Lower bounds from spin-reflection positivity for a C₉H₉ radical with one square in the Pariser–Parr–Pople model

The molecule is C₉H₉, with the SMILES [CH2]C(=C)C1=CC(C=C)=C1. Its nine carbons, numbered in that order, have one π orbital each, and the nine bonds are 1–2–3, 4–5–6–7–8, 2–4, 4–9 and 6–9. The Hamiltonian is H = −t Σ hᵢⱼ + U Σ nᵢ↑nᵢ↓ + Σ Vᵢⱼ(nᵢ − 1)(nⱼ − 1), where hᵢⱼ = Σσ (c†ᵢσ cⱼσ + h.c.) hops along a bond. Here t = 2.4 eV and U = 11.26 eV. The geometry is idealized as flat, with bonds of 1.4 Å, regular rings, radial bonds from the rings and 120° angles in the chains; 1–2–4–5 and 9–6–7–8 are trans. The last sum has each pair of atoms once. At r Å apart, Vᵢⱼ is Ohno's form U/√(1 + (Ur/14.4)²) rounded to 0.01 eV, which at the shortest distances gives 7.59 eV at 1.40 Å, 6.11 eV at 1.98 Å and 5.25 eV at 2.425 Å.

E(M) is the lowest energy of this finite lattice model with nine π electrons and Sᶻ = M, that is, with total spin at least M. We certify these energies and the spin gap.

Bounds are rounded outwards (lower ones down, upper ones up), unless marked ≈. Differences and percentages come from the printed numbers, and errors marked < are rounded up.

Atoms 1, 3, 4, 6 and 8 form one sublattice, against four in the other, and we start from half the difference, M = 1/2. Exchange particles and holes for the down spins, with a sign on one sublattice. A state becomes a 126×126 matrix W, indexed by the occupations a of five up electrons and b of five down holes. H acts as L(W) = TW + WT + D∘W, where T is the spinless hopping, ∘ multiplies entries, and D(a, b) = ½Σᵢⱼ Vᵢⱼ(aᵢ − bᵢ)(aⱼ − bⱼ) with Vᵢᵢ = 11.26 eV. Moving one electron from atom 1 to 2 costs D = 11.26 − 7.59 = 3.67 eV. The matrix V has no eigenvalue below 1.74 eV, so the cross term −a·Vb is minus a Gram matrix.

Replacing a Hermitian W by |W| can't raise that term and changes no other, so some lowest state has W₀ ⪰ 0 (Lieb). If W ≻ 0 and L(W) ⪰ eW, then E(1/2) tr(W₀W) = tr(W₀L(W)) ≥ e tr(W₀W). This matrix form of Barta's bound needs only 126×126 factorizations for 15,876 amplitudes. The Hückel levels are ±5.584, ±3.859, ±2.400 and 0 (three times) eV. W = 1 has L(W) = 2T, so the lowest five give e ≈ 2×(−11.843) = −23.686 eV. The best determinant found gives −16.32698 eV and a converged Lanczos vector −17.13374 eV. Errors below are measured from the latter, as shares of the correlation energy between the two, 0.80676 eV.

The matrix exp(−βT) is a projected spin-density-wave state, and multiplying its entries by exp(−gD), a Jastrow factor, keeps it positive (β and g are in 1/eV). With tr W² = 1 and δ = 10⁻⁷ added to the diagonal, the largest e and the Rayleigh quotient bracket E(1/2) (a dash is below −100):

β | g = 0 | g = 0.02 | g = 0.05 | g = 0.07 | g = 0.1
0.3 | [−26.5, −16.0] | [−19.3, −15.9] | [−18.4, −15.5] | [−18.6, −15.1] | [−19.0, −14.4]
0.5 | [–, −16.45] | [−57, −16.68] | [−20.1, −16.79] | [−17.86, −16.72] | [−18.2, −16.42]
0.7 | [–, −16.14] | [−93, −16.54] | [−29, −16.89] | [−19.9, −16.97] | [−18.4, −16.87]
1.5 | [–, −15.5] | [–, −16.0] | [−49, −16.66] | [−35, −16.87] | [−25.5, −16.97]
3 | [–, −15.4] | [–, −16.0] | [−53, −16.60] | [−40, −16.83] | [−41, −16.94]
10 | [–, −15.4] | [–, −15.9] | [–, −16.59] | [–, −16.83] | [–, −16.94]

The best lower bound here, at β = 0.5 and g = 0.07, errs by 90%, and the best upper bound, at β = 0.7 and g = 0.07, by 20%. Lanczos vectors grown from W = 1 needn't be positive, so δ is tuned for their lower bounds.

steps | least eigenvalue of W | δ | E(1/2) ≥ | error | E(1/2) ≤ | error
4 | −0.02 | 0.03 | −19.13 | 247% | −15.514 | 201%
8 | −0.003 | 0.03 | −17.96 | 102% | −17.030 | 13%
12 | −8×10⁻⁴ | 0.03 | −18.18 | 130% | −17.094 | 4.9%
16 | −8×10⁻⁴ | 0.01 | −17.81 | 84% | −17.113 | 2.6%
24 | −4×10⁻⁴ | 0.003 | −17.49 | 44% | −17.1307 | 0.38%
32 | −3×10⁻⁴ | 0.003 | −17.25 | 14% | −17.13339 | 0.043%
48 | 10⁻⁵ | 3×10⁻⁵ | −17.1371 | 0.42% | −17.13374 | <0.002%

After 104 Lanczos steps, W's eigenvalues begin 0.760, 0.502, 0.251, 0.148 and 0.129. With δ = 10⁻⁷ it proves −17.13376 ≤ E(1/2) ≤ −17.13374 eV, in 0.2 s. Other sectors go the same way.

M | size of W | free electrons | E(M) ≥ | E(M) ≤ | E(M) − E(M − 1)
1/2 | 126 | −23.686 | −17.1338 | −17.1337 | –
3/2 | 84 | −23.686 | −16.8622 | −16.8621 | [0.2715, 0.2717]
5/2 | 36 | −18.886 | −13.4022 | −13.4021 | [3.4599, 3.4601]
7/2 | 9 | −11.168 | −7.8557 | −7.8556 | [5.5464, 5.5466]
9/2 | 1 | 0.000 | 0.0000 | 0.0000 | [7.8556, 7.8557]

So the ground state is a doublet, and the lowest state of higher spin is 0.2715 to 0.2717 eV above it, against 0.000 eV for free electrons.